Stacking of close-packed layers, with J₁, J₂, J₄ and K

An infinite stack of close-packed layers has each layer in position A, B or C, unlike the one below. Let σᵢ = +1 if the step to layer i is A→B, B→C or C→A, and −1 otherwise. The energy is the sum over i of w = −J₁σᵢ₋₁σᵢ − J₂σᵢ₋₂σᵢ − J₄σᵢ₋₄σᵢ − Kσᵢ₋₅σᵢ₋₄σᵢ₋₁σᵢ. Bound the least energy per layer, E₀, over all sequences, for (J₁, J₂, J₄, K) = (−2, 1, −2, −1), (−2, −2, 1, −1) and (−2, −2, −1, −1).

Call a layer h if its two neighbours have the same position, and c otherwise. Then σ changes sign exactly at the h layers, so the letters fix every term. A sequence is a walk v → v′ on 16 states, the last four symbols, and w(x) is the cost of appending x. For any function u, u(v′) − u(v) telescopes, so E₀ ≥ min [w + u(v′) − u(v)] over all steps. Any cycle's mean cost is an upper bound, and the best u reaches the minimum mean cycle.

For (−2, 1, −2, −1), no step is cheaper than appending h to cchh, so E₀ ≥ −2 − 1 − 2 − 1 = −6. Howard's policy iteration chooses one step p from each state, at first the cheapest. It keeps the best cycle, reroutes the states that miss it, and solves u(v) = w − (cycle mean) + u(v′) along p. The next round takes the steps of least w + u(v′). The table gives each round's p, after rerouting, and its u.

v | w(c) | w(h) | p₁ | u₁ | p₂ | u₂
cccc | 4 | −4 | h | −24/5 | h | −24/5
ccch | 2 | −2 | h | −16/5 | h | −16/5
cchc | 0 | 0 | c | 2 | h | −14/5
cchh | 6 | −6 | h | −18/5 | h | −18/5
chcc | 0 | 0 | c | −2/5 | c | −2/5
chch | 6 | −6 | h | −26/5 | h | −26/5
chhc | 4 | −4 | h | −24/5 | h | −24/5
chhh | 2 | −2 | h | 0 | h | 0
hccc | 2 | −2 | h | −14/5 | h | −14/5
hcch | 0 | 0 | c | 22/5 | h | −6/5
hchc | −2 | 2 | c | 0 | h | −4/5
hchh | 4 | −4 | h | −8/5 | h | −8/5
hhcc | −2 | 2 | c | −12/5 | c | −12/5
hhch | 4 | −4 | h | −16/5 | h | −16/5
hhhc | 2 | −2 | h | −14/5 | h | −14/5
hhhh | 0 | 0 | c | −2/5 | c | −2/5

Gaps are relative to the full range of the energy per layer, from the minimum to the maximum mean cycle, 32/5.
Round 1: repeating (hchhh) = 15R gives E₀ ≤ −12/5. The worst step, hcch → cchh, gives E₀ ≥ −18/5 − 22/5 = −8, a gap of 88%.
Round 2: repeating (hchhh) = 15R gives E₀ ≤ −12/5. Take u = u₂. Then no excess Δ = w + u(v′) − u(v) + 12/5 is negative:

v | u | Δ(c) | Δ(h)
cccc | −24/5 | 32/5 | 0
ccch | −16/5 | 24/5 | 0
cchc | −14/5 | 24/5 | 0
cchh | −18/5 | 36/5 | 0
chcc | −2/5 | 0 | 8/5
chch | −26/5 | 64/5 | 0
chhc | −24/5 | 44/5 | 0
chhh | 0 | 8/5 | 0
hccc | −14/5 | 12/5 | 0
hcch | −6/5 | 4/5 | 0
hchc | −4/5 | 4/5 | 0
hchh | −8/5 | 16/5 | 0
hhcc | −12/5 | 0 | 28/5
hhch | −16/5 | 44/5 | 0
hhhc | −14/5 | 24/5 | 0
hhhh | −2/5 | 0 | 12/5

Δ vanishes along hhhh → hhhc → hhch → hchh → chhh → hhhh, which repeats (chhhh), the polytype 15R with layers ABCBCBCACACABAB, so E₀ = (3J₁ − J₂ + 3J₄ − K)/5 = −12/5. No other cycle ties. A cheapest fault, …(chhhh) chhhchhhh (chhhh)…, pays 8/5 on chhh → hhhc. Now vary J₂ alone. As E₀ is concave, certificates at the crossings and limits (not shown) prove the whole table.

a ground state | E₀ | range
(ch) = 4H | 3 + J₂ | J₂ ≤ −9
(chchh) = 10H | (3J₂ − 3)/5 | −9 ≤ J₂ ≤ −4
(chh) = 9R | (J₂ − 5)/3 | −4 ≤ J₂ ≤ −1
(chhhh) = 15R | (−11 − J₂)/5 | −1 ≤ J₂ ≤ 4
(h) = 2H | 1 − J₂ | J₂ ≥ 4

For (−2, −2, 1, −1), no step is cheaper than appending h to cchc, so E₀ ≥ −2 − 2 − 1 − 1 = −6.

v | w(c) | w(h) | p₁ | u₁ | p₂ | u₂
cccc | 4 | −4 | h | −4 | h | −8/5
ccch | 2 | −2 | h | −2 | h | 0
cchc | 6 | −6 | h | −4 | h | −18/5
cchh | 0 | 0 | c | −2 | c | −2/5
chcc | 6 | −6 | h | −6 | h | −24/5
chch | 0 | 0 | c | 0 | h | 0
chhc | 4 | −4 | h | −4 | h | −14/5
chhh | 2 | −2 | h | 0 | h | 2
hccc | 2 | −2 | h | −2 | h | 2/5
hcch | 0 | 0 | c | −2 | c | −6/5
hchc | 4 | −4 | h | −2 | h | −8/5
hchh | −2 | 2 | c | −4 | c | −12/5
hhcc | 4 | −4 | h | −4 | h | −14/5
hhch | −2 | 2 | c | −2 | c | −6/5
hhhc | 2 | −2 | h | −2 | h | −4/5
hhhh | 0 | 0 | c | 0 | c | 8/5

Gaps are relative to the full range, 32/5.
Round 1: repeating (ch) = 4H gives E₀ ≤ −2. The worst step, chch → hchh, gives E₀ ≥ −4, a gap of 31%.
Round 2: repeating (hchch) = 10H gives E₀ ≤ −12/5. Take u = u₂. Then no excess Δ = w + u(v′) − u(v) + 12/5 is negative:

v | u | Δ(c) | Δ(h)
cccc | −8/5 | 32/5 | 0
ccch | 0 | 4/5 | 0
cchc | −18/5 | 36/5 | 0
cchh | −2/5 | 0 | 24/5
chcc | −24/5 | 68/5 | 0
chch | 0 | 4/5 | 0
chhc | −14/5 | 32/5 | 0
chhh | 2 | 8/5 | 0
hccc | 2/5 | 12/5 | 0
hcch | −6/5 | 0 | 16/5
hchc | −8/5 | 16/5 | 0
hchh | −12/5 | 0 | 44/5
hhcc | −14/5 | 48/5 | 0
hhch | −6/5 | 0 | 16/5
hhhc | −4/5 | 12/5 | 0
hhhh | 8/5 | 0 | 12/5

Δ vanishes along hchh → chhc → hhch → hchc → chch → hchh, which repeats (chchh), the polytype 10H with layers ABCBABACAB, so E₀ = (J₁ + 3J₂ − J₄ + 3K)/5 = −12/5. No other cycle ties. A cheapest fault, …(chchh) chchchh (chchh)…, pays 4/5 on chch → hchc. Now vary J₄ alone.

a ground state | E₀ | range
(chhh) = 8H | J₄ | J₄ ≤ −5/2
(chh) = 9R | (J₄ − 5)/3 | −5/2 ≤ J₄ ≤ −1
(chchh) = 10H | (−11 − J₄)/5 | −1 ≤ J₄ ≤ 3/2
(ch) = 4H | −1 − J₄ | J₄ ≥ 3/2

For (−2, −2, −1, −1), no step is cheaper than appending h to cccc, so E₀ ≥ −2 − 2 − 1 − 1 = −6.

v | w(c) | w(h) | p₁ | u₁
cccc | 6 | −6 | h | −4
ccch | 0 | 0 | c | 0
cchc | 4 | −4 | h | −2
cchh | 2 | −2 | h | 2
chcc | 4 | −4 | h | −4
chch | 2 | −2 | h | 0
chhc | 6 | −6 | h | −2
chhh | 0 | 0 | c | 2
hccc | 4 | −4 | h | −2
hcch | −2 | 2 | c | −2
hchc | 2 | −2 | h | 0
hchh | 0 | 0 | c | 0
hhcc | 2 | −2 | h | −2
hhch | 0 | 0 | c | 2
hhhc | 4 | −4 | h | 0
hhhh | −2 | 2 | c | 0

Round 1: repeating (hchch) = 10H gives E₀ ≤ −2. Take u = u₁. Then no excess Δ = w + u(v′) − u(v) + 2 is negative:

v | u | Δ(c) | Δ(h)
cccc | −4 | 8 | 0
ccch | 0 | 0 | 4
cchc | −2 | 4 | 0
cchh | 2 | 0 | 0
chcc | −4 | 8 | 0
chch | 0 | 4 | 0
chhc | −2 | 8 | 0
chhh | 2 | 0 | 0
hccc | −2 | 4 | 0
hcch | −2 | 0 | 8
hchc | 0 | 0 | 0
hchh | 0 | 0 | 4
hhcc | −2 | 4 | 0
hhch | 2 | 0 | 0
hhhc | 0 | 4 | 0
hhhh | 0 | 0 | 4

Δ vanishes along hchh → chhc → hhch → hchh, which repeats (chh), the polytype 9R with layers ABCBCACAB, so E₀ = (J₁ + J₂ + J₄ + K)/3 = −2. Other cycles, such as (chchh) = 10H and (cchchhch) = 8H, have no excess either. In all, 10 steps on 8 states lie on such cycles. The largest eigenvalue of their adjacency matrix is the root 1.2521 of x⁶ − x⁴ − x³ + x² − 1, whose logarithm, 0.225, is the residual entropy per layer. Now vary J₂ alone.

a ground state | E₀ | range
(ch) = 4H | 2 + J₂ | J₂ ≤ −7
(chchh) = 10H | (3J₂ − 4)/5 | −7 ≤ J₂ ≤ −2
(chh) = 9R | (J₂ − 4)/3 | −2 ≤ J₂ ≤ −1/2
(chhhh) = 15R | (−8 − J₂)/5 | −1/2 ≤ J₂ ≤ 2
(h) = 2H | −J₂ | J₂ ≥ 2